Bounds from closed walks for the Hubbard model on a chain with four-rings and five sites per cell at n = 1

Spin-½ electrons move on an infinite one-dimensional lattice with sites A, B, C, D and E in each cell. Each cell's bonds, with the far end's cell offset in brackets, are of four types:
  α: B–C, C–E, with t = 1
  β: C–D, with t = 1
  γ: C–C(1), with t = 1
  δ: A–B, A–E, with t = 2
Coordination numbers are 2 for A, B and E, 5 for C, and 1 for D.

  H = −Σ_bonds t T_ij + Σ_sites U d_i,

with T_ij = Σ_σ (c†_iσ c_jσ + h.c.), n_i = n_i↑ + n_i↓ and d_i = n_i↑ n_i↓. Here U = 4. There is n = 1 electron per site, and e is the ground-state energy per site. What do closed walks prove about e and ⟨d⟩?

Bounds are rounded outwards (lower ones down, upper ones up). Gaps come from the printed bounds, as does the percentage after “at least”, which is rounded down.

The Langer–Mattis bound. The lattice is bipartite, so averaging over particle–hole conjugation makes every ⟨n_iσ⟩ = ½. Then b_iσ = (2n_i,−σ − 1)c_iσ has {b, b†} = 1 and ⟨{c, b†}⟩ = 0, so c and b obey Pauli's principle as two orbitals would. Since d = (c†b + b†c)/4 + n_σ/2, H is quadratic in them apart from U/4 per site, and a level ε of the hopping matrix gives the block [[ε, 0.5], [0.5, 0]] for each spin. Filling the negative levels gives
  e ≥ 1 − avg √(ε² + 1),
where avg is the mean over that matrix's spectrum. The Fermi sea in a staggered magnetic field ±Δ has ⟨d_i⟩ = ¼ − m_i², m_i being its staggered shift of ⟨n_i↑⟩. With |U|m² ≥ 2Δm − Δ²/|U|,
  e ≤ 1 + Δ²/4 − avg √(ε² + Δ²).

At wave number k the levels solve ε⁵ + (2 cos k)ε⁴ − 11ε³ − (16 cos k)ε² + 8ε = 0. Let w count the walks of j steps to each site, weighted by the product of their t. Then Σw², averaged over the start, is M_2j = avg ε^2j.
  From A, by j:
    1: 2 on B, E. Σw² = 8.
    2: 8 on A; 4 on C. Σw² = 80.
    3: 20 on B, E; 4 on C(−1), D, C(1). Σw² = 848.
    4: 80 on A; 52 on C; 4 on C(−2), B(−1), D(−1), E(−1), B(1), D(1), E(1), C(2). Σw² = 9232.
    5: 212 on B, E; 68 on C(−1), C(1); 52 on D; 16 on A(−1), A(1); 4 on C(−3), B(−2), D(−2), E(−2), B(2), D(2), E(2), C(3). Σw² = 102480.
  From B (and likewise E), by j:
    1: 2 on A; 1 on C. Σw² = 5.
    2: 5 on B, E; 1 on C(−1), D, C(1). Σw² = 53.
    3: 20 on A; 13 on C; 1 on C(−2), B(−1), D(−1), E(−1), B(1), D(1), E(1), C(2). Σw² = 577.
    4: 53 on B, E; 17 on C(−1), C(1); 13 on D; 4 on A(−1), A(1); 1 on C(−3), B(−2), D(−2), E(−2), B(2), D(2), E(2), C(3). Σw² = 6405.
    5: 212 on A; 153 on C; 25 on B(−1), E(−1), B(1), E(1); 21 on C(−2), C(2); 17 on D(−1), D(1); 4 on A(−2), A(2); 1 on C(−4), B(−3), D(−3), E(−3), B(3), D(3), E(3), C(4). Σw² = 72353.
  From C, by j:
    1: 1 on C(−1), B, D, E, C(1). Σw² = 5.
    2: 5 on C; 4 on A; 1 on C(−2), B(−1), D(−1), E(−1), B(1), D(1), E(1), C(2). Σw² = 49.
    3: 13 on B, E; 9 on C(−1), C(1); 5 on D; 4 on A(−1), A(1); 1 on C(−3), B(−2), D(−2), E(−2), B(2), D(2), E(2), C(3). Σw² = 565.
    4: 52 on A; 49 on C; 17 on B(−1), E(−1), B(1), E(1); 13 on C(−2), C(2); 9 on D(−1), D(1); 4 on A(−2), A(2); 1 on C(−4), B(−3), D(−3), E(−3), B(3), D(3), E(3), C(4). Σw² = 6801.
  From D, by j:
    1: 1 on C. Σw² = 1.
    2: 1 on C(−1), B, D, E, C(1). Σw² = 5.
    3: 5 on C; 4 on A; 1 on C(−2), B(−1), D(−1), E(−1), B(1), D(1), E(1), C(2). Σw² = 49.
    4: 13 on B, E; 9 on C(−1), C(1); 5 on D; 4 on A(−1), A(1); 1 on C(−3), B(−2), D(−2), E(−2), B(2), D(2), E(2), C(3). Σw² = 565.
    5: 52 on A; 49 on C; 17 on B(−1), E(−1), B(1), E(1); 13 on C(−2), C(2); 9 on D(−1), D(1); 4 on A(−2), A(2); 1 on C(−4), B(−3), D(−3), E(−3), B(3), D(3), E(3), C(4). Σw² = 6801.
Carried on to j = 6, this gives M_2 = (8 + 2 × 5 + 5 + 1)/5 = 4.8, M_4 = (80 + 2 × 53 + 49 + 5)/5 = 48, M_6 = (848 + 2 × 577 + 565 + 49)/5 = 523.2, M_8 = (9232 + 2 × 6405 + 6801 + 565)/5 = 5881.6, M_10 = 67444.8 and M_12 = 786345.6.

In x = ε², the square root has negative even derivatives and positive odd ones. So Gauss's quadrature overestimates its mean, and Radau's, with an extra node at x = 0, underestimates it.
  One Gauss node, at M_2: e ≥ 1 − √(4.8 + 1) ≥ −1.4084.
  One Radau node, at M_4/M_2 = 10 with weight M_2²/M_4 = 0.48, and Δ = 1.4: 1 + 0.49 − (0.52) × 1.4 − (0.48)√(10 + 1.96) gives e ≤ −0.8979.
More nodes are zeros of the orthogonal polynomials P_(j+1) = εP_j − a_j P_(j−1), with a_j = 4.8, 5.2, 45/26, 2321/702, 25844/5697, ≈4.3479. Numbers marked ≈ are rounded from exact fractions, which the later steps use. An equation with ≈ has rounded coefficients, and the nodes solve the exact one. Each sum is of weight × square root, and its bound is certified from unrounded values.
  Gauss, to M_6: 26x² − 305x + 216 = 0 at 0.75705 and 10.97372; 0.60428 × 1.32554 + 0.39572 × 3.46031 ≈ 2.17031, so e ≥ −1.1704.
  Radau, to M_8, Δ = 1.37: 27x² − 406x + 1117 = 0 at 3.62522 and 11.41181; 0.41558 × 1.37000 + 0.24007 × 2.34566 + 0.34435 × 3.64537 ≈ 2.38775, so e ≤ −0.9185.
  Gauss, to M_10: 633x³ − 12390x² + 59873x − 23856 = 0 at 0.43710, 7.25984 and 11.87652; 0.54283 × 1.19879 + 0.18776 × 2.87399 + 0.26941 × 3.58839 ≈ 2.15711, so e ≥ −1.1572.
  Radau, to M_12, Δ = 1.35: x³ − 23.921x² + 159.97x − 217.56 ≈ 0 at 1.81557, 9.52467 and 12.58111; 0.34359 × 1.35000 + 0.24762 × 1.90737 + 0.25933 × 3.36856 + 0.14946 × 3.79521 ≈ 2.37695, so e ≤ −0.9213.
Walks of 16 steps give −1.1529 ≤ e ≤ −0.9216, and of 24 or 32 steps give −1.1524 ≤ e ≤ −0.9216, in <0.1 s. By Radau's rule the lower formula is at most −1.1523.

Anderson's bound instead spreads one cell of H − μN over equivalent terms of an operator h on the sites A0 B0 C0 D0 E0 C1, numbered from 1, and takes its lowest level over all particle numbers. Sites are named by position, so B1 is site B of cell 1. The best weights, at μ = 2, round to
  h = −2(T_23 + T_35)/2 − T_34 − T_36 − 4(T_12 + T_15)/2 + 4 d_1 + 8(d_2 + d_5)/2 + 4.87 d_3 − 0.87 d_6 + 4 d_4 − 2 n_1 − 4(n_2 + n_5)/2 − 2.44 n_3 + 0.44 n_6 − 2 n_4.
With 0, 1, 2, … electrons the lowest levels are about 0.00, −5.28, −9.87, −12.58, −14.50, −15.58, −15.643, −15.57, −14.49, −12.57, −9.86, −5.28, 0.00. The proved minimum gives e ≥ [−15.6430 + 2 × 5]/5 = −1.1286.
Below, U varies, and the best bounds' gap is relative to |upper bound|.
U | Langer–Mattis | cluster | upper bound | gap
1 | −1.5304 | −1.5863 | −1.4719 | 4.0%
2 | −1.3814 | −1.4128 | −1.2570 | 9.9%
4 | −1.1524 | −1.1286 | −0.9216 | 22%
8 | −0.8467 | −0.7585 | −0.5548 | 37%
16 | −0.5288 | −0.4317 | −0.2940 | 47%
The cluster is better at U = 4, 8 and 16. At large U the two formulas tend to −9.6/|U| and −4.8/|U|.

At U = 4, a matrix-product state of bond dimension 100 improves the upper bound to −1.0283, so at least 46% of the gap between the two 32-step bounds lies on the upper side. Thus −1.1286 ≤ e ≤ −1.0283. The lower bound comes from the cluster, as worked above. Since e is concave in U with slope ⟨d⟩, the chord to U = 8 gives ⟨d⟩ ≥ (−0.7585 + 1.0283)/4 ≥ 0.067, and that to U = 1 gives ⟨d⟩ ≤ (−1.0283 + 1.5304)/3 ≤ 0.168. Uncertified, the lower formula's slope is 0.098, and the best trial state has 0.121.